The order of the low levels of Be₂Li⁹⁺ (line, R = 1.25 bohr)

Two electrons move in the continuum around fixed nuclei: Be(1), Be(2) and Li lie on a line in that order, with spacing R, where R = 1.25. In atomic units Ĥ = h₁ + h₂ + 1/r₁₂, with h = −∇²/2 − 4/r_Be(1) − 4/r_Be(2) − 3/r_Li. Energies omit the nuclear repulsion, 12/1.25 + 16/1.25 + 12/2.5 = 27.2. The point group is C∞v, of whose rotations about the z axis only multiples of 45° are used to sort the states. Levels are numbered 1¹Σ⁺, 2¹Σ⁺, … in each sector. How much of their order can be proved?

Bounds are rounded outwards (lower ones down, upper ones up). Gaps come from the printed numbers.

The states of h below −2.94 are counted by the eigenvalues above 1 of its Birman–Schwinger kernel. Expanding that in 1950 Sturmians, with a bound on the rest, shows that eigenvalue number 27 is at most 0.99, so there are only 26: 10×σ + 5×π + 2×δ + φ. Gaussian orbitals |i⟩ approximate those, and 4×σ + 3×π more allow for correlation. Bounds on their residuals prove h ≥ Σ eᵢ|i⟩⟨i| − 2.94(1 − P), where P projects on all 36. These are the main ones used below, with their radius about the centre of charge, their mean inverse distance from each kind of centre (which shows where they sit) and their e:

orbital | √⟨r²⟩ | ⟨1/r_Be(1)⟩ | ⟨1/r_Be(2)⟩ | ⟨1/r_Li⟩ | e
1σ | 0.514 | 0.99 | 3.77 | 0.78 | −13.720
2σ | 1.14 | 3.80 | 1.10 | 0.45 | −12.358
3σ | 1.35 | 0.46 | 0.96 | 2.93 | −9.365
1π | 1.06 | 0.83 | 1.20 | 0.65 | −6.862
4σ | 1.1 | 1.34 | 1.38 | 0.71 | −6.499

Without repulsion a configuration has its bare energy, the sum of its e. A state with an electron outside P is only known to lie above −13.720 − 2.94 = −16.660, a ceiling on every bound from these orbitals. Bazley's projection restores part of the repulsion: by Cauchy–Schwarz, 1/r₁₂ is at least the operator that is (Q r₁₂ Q)⁻¹ on a set Q of configurations and 0 elsewhere, so that replacement lowers every level. Here Q holds all 1296 products, and the true Ĥ in the same space gives upper bounds (25 s). Each gap is relative to the level's distance below the one-electron ion at −13.685.

level | leading configuration (uncertified) | its bare energy | lower | upper | gap
1¹Σ⁺ | (1σ)² 64% | −13.720 − 13.720 = −27.440 | −25.730 | −25.598 | 1.1%
1³Σ⁺ | 1σ 2σ over 99% | −13.720 − 12.358 = −26.078 | −25.266 | −25.211 | 0.48%
2¹Σ⁺ | 1σ 2σ 62% | −13.720 − 12.358 = −26.078 | −24.732 | −24.502 | 2.1%
3¹Σ⁺ | (2σ)² 92% | −12.358 − 12.358 = −24.716 | −22.696 | −22.457 | 2.7%
2³Σ⁺ | 1σ 3σ 98% | −13.720 − 9.365 = −23.085 | −22.296 | −22.236 | 0.70%
4¹Σ⁺ | 1σ 3σ 94% | −13.720 − 9.365 = −23.085 | −22.219 | −22.129 | 1.1%
3³Σ⁺ | 2σ 3σ 98% | −12.358 − 9.365 = −21.723 | −21.237 | −21.204 | 0.44%
5¹Σ⁺ | 2σ 3σ 96% | −12.358 − 9.365 = −21.723 | −21.208 | −21.163 | 0.60%
1³Π | 1σ 1π 98% | −13.720 − 6.862 = −20.582 | −19.614 | −19.555 | 1.0%
1¹Π | 1σ 1π 96% | −13.720 − 6.862 = −20.582 | −19.506 | −19.412 | 1.6%
4³Σ⁺ | 1σ 4σ 98% | −13.720 − 6.499 = −20.219 | −19.217 | −19.139 | 1.4%

The same calculation puts every other level at −19.036 or above, so exactly 5·1 + 1·2 + 4·3 + 1·6 = 25 states lie lower, counting each level's spin and spatial degeneracy. The proved order is 1¹Σ⁺ < 1³Σ⁺ < 2¹Σ⁺ < 3¹Σ⁺ < 2³Σ⁺ < 4¹Σ⁺ < {3³Σ⁺, 5¹Σ⁺} < 1³Π < 1¹Π < 4³Σ⁺, with overlapping enclosures in braces.

Separate Temple–Lehmann bounds with correlated Gaussians narrow 1¹Σ⁺ to [−25.604664, −25.603812], 1³Σ⁺ to [−25.2122987, −25.2122189] and 1³Π to [−19.56332, −19.55847].

Where one configuration makes up at least half of both a triplet and a singlet of the same symmetry, the best of these enclosures test Hund's rule. The means are those of the pure configuration in each spin:

configuration | levels | ⟨r₁₂⟩ | ⟨1/r₁₂⟩ | singlet − triplet | lower level
1σ 2σ | 1³Σ⁺, 2¹Σ⁺ | 1.31, 1.10 | 0.827, 1.28 | [0.4802189, 0.7102987] | triplet
1σ 3σ | 2³Σ⁺, 4¹Σ⁺ | 1.36, 1.32 | 0.827, 0.937 | [0.017, 0.167] | triplet
2σ 3σ | 3³Σ⁺, 5¹Σ⁺ | 2.29, 2.27 | 0.484, 0.513 | [−0.004, 0.074] | undecided
1σ 1π | 1³Π, 1¹Π | 1.14, 1.05 | 1.04, 1.23 | [0.05247, 0.15132] | triplet